Building the Kantorovich potential of five electrons on 8 sites of a face-centred cubic lattice

A finite lattice model has five electrons, at most two per site. With coordinates in units of 1/√2, the sites are A (2,1,0), B (1,1,1), C (2,2,1), D (1,0,2), E (0,1,2), F (1,2,2), G (2,3,2), H (1,1,3). The Coulomb pair energy 60/r is rounded to w = 60, 42, 35, 30, 27 at squared distances r² = 1, 2, 3, 4, 5. A pair on one site has w = 180. The mean occupations are ρ = A 0.4, B 0.85, C 0.7, D 0.6, E 0.6, F 0.85, G 0.4, H 0.6. A plan is a mixture of configurations (lists of occupied sites) with these means, and V is the least mean repulsion of any plan. No quantum state with these occupations has less.

The pair energies are
    A   B   C   D   E   F   G   H
A 180  60  60  35  30  35  30  27
B     180  60  60  60  60  35  42
C         180  35  35  60  60  35
D             180  60  42  27  60
E                 180  60  30  60
F                     180  60  60
G                         180  35
H                             180

Given any potential u on the sites, call a configuration's repulsion minus its sum of u its net energy. If c is the lowest of the 504 net energies, averaging gives V ≥ c + Σ u_i ρ_i. Start from the Hartree potential Σ_j w_ij ρ_j, rounded: u = A 262, B 381, C 339, D 316, E 331, F 381, G 262, H 316. The lowest is BCDFH, with c = 514 − 381 − 339 − 316 − 381 − 316 = −1219, so V ≥ −1219 + 1672.4 = 453.4.

If every lowest configuration has at most k electrons in a set S, but ρ(S) > k, raising u on S by δ gains δ(ρ(S) − k), until a fuller configuration ties. Each step scans many sets for an S with a large gain. It lists the configurations that are lowest, then one that ties with them soonest and its present net energy.
1. S = ADEGH has ρ = 2.6 but gets 2 from BCDFH. ABEGH has 4 there, at 409 − 262 − 381 − 331 − 262 − 316 = −1143, so δ = 76/2 = 38. Now u = (300, 381, 339, 354, 369, 381, 300, 354), c = −1295, V ≥ 476.2.
2. S = ABCFG has ρ = 3.2 but gets 3 from ABEGH, ADEFG, BCDFH. ABDFG has 4 there, at 444 − 300 − 381 − 354 − 381 − 300 = −1272, so δ = 23. Now u = (323, 404, 362, 354, 369, 404, 323, 354), c = −1364, V ≥ 480.8.
3. S = CE has ρ = 1.3 but gets at most 1 from ABDFG, ABEGH, ABFGH, ADEFG, BCDFH. BCDEF has 2 there, at 532 − 404 − 362 − 354 − 369 − 404 = −1361, so δ = 3. Now u = (323, 404, 365, 354, 372, 404, 323, 354), c = −1367, V ≥ 481.7.
4. S = ABCFG has ρ = 3.2 but gets 3 from ABEGH, ADEFG, BCDEF, BCDFH, BCEFH. ABEFG has 4 there, at 460 − 323 − 404 − 372 − 404 − 323 = −1366, so δ = 1. Now u = (324, 405, 366, 354, 372, 405, 324, 354), c = −1370, V ≥ 481.9.
5. S = AC has ρ = 1.1 but gets 1 from ABEFG, ABEGH, ADEFG, BCDEF, BCDFH, BCEFH. ACDEF has 2 there, at 452 − 324 − 366 − 354 − 372 − 405 = −1369, so δ = 1. Now u = (325, 405, 367, 354, 372, 405, 324, 354), c = −1371, V ≥ 482.
6. S = CG has ρ = 1.1 but gets 1 from ABEFG, ABEGH, ACDEF, ADEFG, BCDEF, BCDFH, BCEFH. BCEGH has 2 there, at 452 − 405 − 367 − 372 − 324 − 354 = −1370, so δ = 1. Now u = (325, 405, 368, 354, 372, 405, 325, 354), c = −1372, V ≥ 482.1.

The lowest configurations can now be mixed into ρ, and such a plan attains the bound:
probability | configuration | repulsion | sum of u
0.4 | BCDFH | 60 + 60 + 60 + 42 + 35 + 60 + 35 + 42 + 60 + 60 = 514 | 1886
0.2 | ABEFG | 60 + 30 + 35 + 30 + 60 + 60 + 35 + 60 + 30 + 60 = 460 | 1832
0.1 | ACDEF | 60 + 35 + 30 + 35 + 35 + 35 + 60 + 60 + 42 + 60 = 452 | 1824
0.1 | BCEGH | 60 + 60 + 35 + 42 + 35 + 60 + 35 + 30 + 60 + 35 = 452 | 1824
0.05 | ABEGH | 60 + 30 + 30 + 27 + 60 + 35 + 42 + 30 + 60 + 35 = 409 | 1781
0.05 | ADEFG | 35 + 30 + 35 + 30 + 60 + 42 + 27 + 60 + 30 + 60 = 409 | 1781
0.05 | BCDEF | 60 + 60 + 60 + 60 + 35 + 35 + 60 + 60 + 42 + 60 = 532 | 1904
0.05 | BCEFH | 60 + 60 + 60 + 42 + 35 + 60 + 35 + 60 + 60 + 60 = 532 | 1904
Hence V = 0.4·514 + 0.2·460 + 0.1·452 + 0.1·452 + 0.05·409 + 0.05·409 + 0.05·532 + 0.05·532 = 482.1, which is 354.1 below the mean field, ½Σ_ij w_ij ρ_i ρ_j = 836.2. Relative to that 354.1, the gap was 8.1% initially, 1.7% after step 1, 0.11% after step 3 and 0.028% after step 5.